Replacing the long-range repulsion in m-divinylbenzene by a short-range lower bound

The molecule is C₁₀H₁₀, with the SMILES C=Cc1cccc(C=C)c1. Its 10 carbons, numbered in that order, have one π orbital each, and the 10 bonds are 1–2–…–9, 3–10 and 7–10. The Hamiltonian is H = −Σ tᵢⱼhᵢⱼ + U Σ nᵢ↑nᵢ↓ + Σ Vᵢⱼ(nᵢ − 1)(nⱼ − 1), where hᵢⱼ = Σσ (c†ᵢσ cⱼσ + h.c.) hops along a bond. The hopping tᵢⱼ is 2.6 eV on 1–2 and 8–9, 2.2 eV on 2–3 and 7–8, and 2.4 eV on the other bonds, with U = 11.26 eV. The geometry is idealized as flat, with bonds of 1.4 Å, regular rings, radial bonds from the rings and 120° angles in the chains; 1–2–3–10 and 10–7–8–9 are trans. The last sum has each pair of atoms once. At r Å apart, Vᵢⱼ is Ohno's form U/√(1 + (Ur/14.4)²) rounded to 0.01 eV, which at the shortest distances gives 7.59 eV at 1.40 Å, 5.25 eV at 2.425 Å and 4.68 eV at 2.80 Å.

E₀ is the lowest energy of this finite Pariser–Parr–Pople model with 10 π electrons. How much of the repulsion can a short-range model keep, while staying below it as an operator?

Bounds are rounded outwards (lower ones down, upper ones up), and the uniform repulsion W is rounded down. Errors come from the printed numbers.

Up to one-body terms the repulsion is ½Σᵢⱼ Vᵢⱼnᵢnⱼ, with Vᵢᵢ = U. Its rows for inequivalent atoms are:
atom 1: 11.26, 7.59, 5.25, 4.68, 3.28, 2.77, 2.87, 2.31, 1.95, 3.67
atom 2: 7.59, 11.26, 7.59, 5.25, 3.67, 3.28, 3.67, 2.87, 2.31, 5.25
atom 3: 5.25, 7.59, 11.26, 7.59, 5.25, 4.68, 5.25, 3.67, 2.87, 7.59
atom 4: 4.68, 5.25, 7.59, 11.26, 7.59, 5.25, 4.68, 3.28, 2.77, 5.25
atom 5: 3.28, 3.67, 5.25, 7.59, 11.26, 7.59, 5.25, 3.67, 3.28, 4.68
atom 10: 3.67, 5.25, 7.59, 5.25, 4.68, 5.25, 7.59, 5.25, 3.67, 11.26

Put xᵢ = nᵢ − 1, so that Σxᵢ = 0; all eigenvalues below are on such neutral vectors. If V − W is positive semidefinite on them, dropping ½x·(V − W)x can only lower the energy. This is Onsager's argument, and it leaves the repulsion W and a one-body potential. The simpler model's ground state, tried in the full H, also gives an upper bound. A uniform on-site W can be as large as V's least eigenvalue, 1.737 eV, whose charge pattern is (0.10, −0.19, 0.46, −0.35, 0.32, −0.35, 0.46, −0.19, 0.10, −0.36). With W = 1.73 eV, the dropped term's mean in H's numerical ground state is spread over V's eigenvectors as follows.

eigenvalue v | ⟨x²⟩ along it | ½(v − 1.73)⟨x²⟩
1.737 | 0.8710 | 0.003
2.203 | 0.6207 | 0.147
2.882 | 0.5783 | 0.333
3.391 | 0.5849 | 0.486
4.019 | 0.5538 | 0.634
6.179 | 0.2355 | 0.524
8.504 | 0.2265 | 0.767
11.474 | 0.0937 | 0.457
17.318 | 0.0691 | 0.539

A small semidefinite program then chooses, for each of three ranges, a W that is positive semidefinite on neutral vectors and makes that mean nearly least, and V − W ⪰ 0 is checked exactly after rounding. The table has one entry of each symmetry class where some W isn't 0.

atom or pair | V | W on-site | W up to one bond | W up to two bonds
1 | 11.26 | 4.57 | 6.75 | 6.12
2 | 11.26 | 1.98 | 5.00 | 5.70
3 | 11.26 | 0.15 | 3.74 | 5.46
4 | 11.26 | 1.81 | 4.55 | 5.62
5 | 11.26 | 2.25 | 5.41 | 7.08
10 | 11.26 | 3.68 | 3.37 | 5.59
1–2 | 7.59 | 0 | 2.52 | 2.38
2–3 | 7.59 | 0 | 1.21 | 2.71
3–4 | 7.59 | 0 | 1.16 | 2.11
3–10 | 7.59 | 0 | 0.93 | 2.01
4–5 | 7.59 | 0 | 1.77 | 2.98
1–3 | 5.25 | 0 | 0 | 1.03
2–4 | 5.25 | 0 | 0 | 0.21
2–10 | 5.25 | 0 | 0 | 0.87
3–5 | 5.25 | 0 | 0 | 0.68
3–7 | 5.25 | 0 | 0 | 0.04
4–6 | 5.25 | 0 | 0 | 0.77
4–10 | 5.25 | 0 | 0 | 0.07

Each interacting model's energy is certified by Barta's inequality in Lieb's cone of spin-reflection-positive states, in about 0.1 s. The best determinant found gives −21.251 eV, which is 1.439 eV above the last row's upper bound. Errors are measured from that bound, as shares of this correlation energy.

W | largest eigenvalue of V − W | dropped term's mean in H's state | Σ⟨nᵢ↑nᵢ↓⟩ in the simpler model | E₀ ≥ | E₀ ≤ | lower bound's error
none (Hartree) | 17.32 | 7.205 | 2.50 | −31.263 | −21.158 | 596%
uniform on-site | 15.59 | 3.890 | 2.22 | −27.180 | −21.944 | 312%
on-site | 14.96 | 2.983 | 2.10 | −26.152 | −22.091 | 241%
up to one bond | 9.36 | 1.206 | 2.00 | −23.984 | −22.591 | 90%
up to two bonds | 7.57 | 0.517 | 1.95 | −23.241 | −22.651 | 38%
all of V | 0.00 | 0.000 | 1.92 | −22.691 | −22.690 | –

Cutting V off in the fluctuations x, while keeping the one-body potential, isn't safe. Taking U alone or U and the bonds' Vᵢⱼ as W leaves least eigenvalues of −9.52 and −10.99 eV in V − W, and gives energies of about −12.867 and −30.083 eV, the first of which is above E₀.